The order of the low levels of He₃H⁵⁺ (T shape, R = 1.25 bohr)

Two electrons move in the continuum around fixed nuclei: He(1), He(2) and He(3) are each a distance R from H, with He(1) and He(2) opposite and He(3) at right angles to them, where R = 1.25. In atomic units Ĥ = h₁ + h₂ + 1/r₁₂, with h = −∇²/2 − 1/r_H − 2/r_He(1) − 2/r_He(2) − 2/r_He(3). Energies omit the nuclear repulsion, 3·2/1.25 + 2·4/1.768 + 4/2.5 ≈ 10.925. The point group is C2v, with H at (0, 0, −0.36), He(1) at (0, 1.25, −0.36), He(2) at (0, −1.25, −0.36) and He(3) at (0, 0, 0.89). Levels are numbered 1¹A₁, 2¹A₁, … in each sector. How much of their order can be proved?

Bounds are rounded outwards (lower ones down, upper ones up). Gaps come from the printed numbers.

The states of h below −1.95 are counted by the eigenvalues above 1 of its Birman–Schwinger kernel. Expanding that in 1540 Sturmians, with a bound on the rest, shows that eigenvalue number 13 is at most 0.962, so there are only 12: 6×a₁ + 3×b₂ + 2×b₁ + a₂. Gaussian orbitals |i⟩ approximate those, and 2×b₁ + 2×b₂ + 3×a₁ + a₂ more allow for correlation. Bounds on their residuals prove h ≥ Σ eᵢ|i⟩⟨i| − 1.95(1 − P), where P projects on all 20. These are the main ones used below, with their radius about the centre of charge, their mean inverse distance from each kind of centre (which shows where they sit) and their e:

orbital | √⟨r²⟩ | ⟨1/r_H⟩ | ⟨1/r_He(1)⟩ | ⟨1/r_He(3)⟩ | e
1a₁ | 1.04 | 1.19 | 0.84 | 1.32 | −5.537
1b₂ | 1.41 | 0.84 | 1.28 | 0.61 | −4.671
2a₁ | 1.31 | 0.85 | 0.90 | 1.49 | −4.463
3a₁ | 1.46 | 1.25 | 0.91 | 0.68 | −3.347
1b₁ | 1.5 | 0.79 | 0.60 | 0.71 | −3.156
2b₂ | 1.8 | 0.61 | 0.63 | 0.76 | −2.622
4a₁ | 2.0 | 0.70 | 0.56 | 0.59 | −2.542

Without repulsion a configuration has its bare energy, the sum of its e. A state with an electron outside P is only known to lie above −5.537 − 1.95 = −7.487, a ceiling on every bound from these orbitals. Bazley's projection restores part of the repulsion: by Cauchy–Schwarz, 1/r₁₂ is at least the operator that is (Q r₁₂ Q)⁻¹ on a set Q of configurations and 0 elsewhere, so that replacement lowers every level. Here Q holds all 400 products, and the true Ĥ in the same space gives upper bounds (11 s). Each gap is relative to the level's distance below the one-electron ion at −5.536.

level | leading configuration (uncertified) | its bare energy | lower | upper | gap
1¹A₁ | (1a₁)² 95% | −5.537 − 5.537 = −11.074 | −10.226 | −10.186 | 0.86%
1³B₂ | 1a₁ 1b₂ 99% | −5.537 − 4.671 = −10.208 | −9.651 | −9.638 | 0.32%
1¹B₂ | 1a₁ 1b₂ 93% | −5.537 − 4.671 = −10.208 | −9.410 | −9.358 | 1.4%
1³A₁ | 1a₁ 2a₁ over 99% | −5.537 − 4.463 = −10.000 | −9.391 | −9.371 | 0.52%
2¹A₁ | 1a₁ 2a₁ 74% | −5.537 − 4.463 = −10.000 | −9.136 | −9.069 | 1.9%
2³B₂ | 1b₂ 2a₁ 99% | −4.671 − 4.463 = −9.134 | −8.619 | −8.602 | 0.55%
3¹A₁ | (1b₂)² 66% | −4.671 − 4.671 = −9.342 | −8.563 | −8.463 | 3.4%
2¹B₂ | 1b₂ 2a₁ 86% | −4.671 − 4.463 = −9.134 | −8.326 | −8.237 | 3.3%
2³A₁ | 1a₁ 3a₁ 99% | −5.537 − 3.347 = −8.884 | −8.266 | −8.238 | 1.0%
4¹A₁ | 1a₁ 3a₁ 47% | −5.537 − 3.347 = −8.884 | −8.199 | −8.130 | 2.7%
1³B₁ | 1a₁ 1b₁ 98% | −5.537 − 3.156 = −8.693 | −8.099 | −8.080 | 0.75%
5¹A₁ | 1a₁ 3a₁ 40% | −5.537 − 3.347 = −8.884 | −8.028 | −7.918 | 4.6%
1¹B₁ | 1a₁ 1b₁ 97% | −5.537 − 3.156 = −8.693 | −8.001 | −7.959 | 1.7%
3³B₂ | 1a₁ 2b₂ 98% | −5.537 − 2.622 = −8.159 | −7.606 | −7.568 | 1.9%
3³A₁ | 1a₁ 4a₁ 96% | −5.537 − 2.542 = −8.079 | −7.585 | −7.560 | 1.2%

The same calculation puts every other level at −7.547 or above, so exactly 8·1 + 7·3 = 29 states lie lower, counting each level's spin and spatial degeneracy. The proved order is 1¹A₁ < 1³B₂ < {1¹B₂, 1³A₁} < 2¹A₁ < 2³B₂ < 3¹A₁ < {2¹B₂, 2³A₁} < 4¹A₁ < 1³B₁ < {5¹A₁, 1¹B₁} < {3³B₂, 3³A₁}, with overlapping enclosures in braces. Repulsion puts 2³B₂ below 3¹A₁, although 1b₂ 2a₁ starts 0.208 above (1b₂)².

Separate Temple–Lehmann bounds with correlated Gaussians narrow 1¹A₁ to [−10.191513, −10.191394], 1³B₂ to [−9.6399542, −9.6398921], 1³A₁ to [−9.373294, −9.373190] and 2³B₂ to [−8.60479, −8.60450].

Where one configuration makes up at least half of both a triplet and a singlet of the same symmetry, the best of these enclosures test Hund's rule. The means are those of the pure configuration in each spin:

configuration | levels | ⟨r₁₂⟩ | ⟨1/r₁₂⟩ | singlet − triplet | lower level
1a₁ 1b₂ | 1³B₂, 1¹B₂ | 1.93, 1.37 | 0.584, 0.962 | [0.2298921, 0.2819542] | triplet
1a₁ 2a₁ | 1³A₁, 2¹A₁ | 1.75, 1.27 | 0.640, 1.13 | [0.237190, 0.304294] | triplet
1b₂ 2a₁ | 2³B₂, 2¹B₂ | 2.09, 1.51 | 0.538, 0.942 | [0.27850, 0.36779] | triplet
1a₁ 1b₁ | 1³B₁, 1¹B₁ | 1.82, 1.60 | 0.633, 0.796 | [0.079, 0.140] | triplet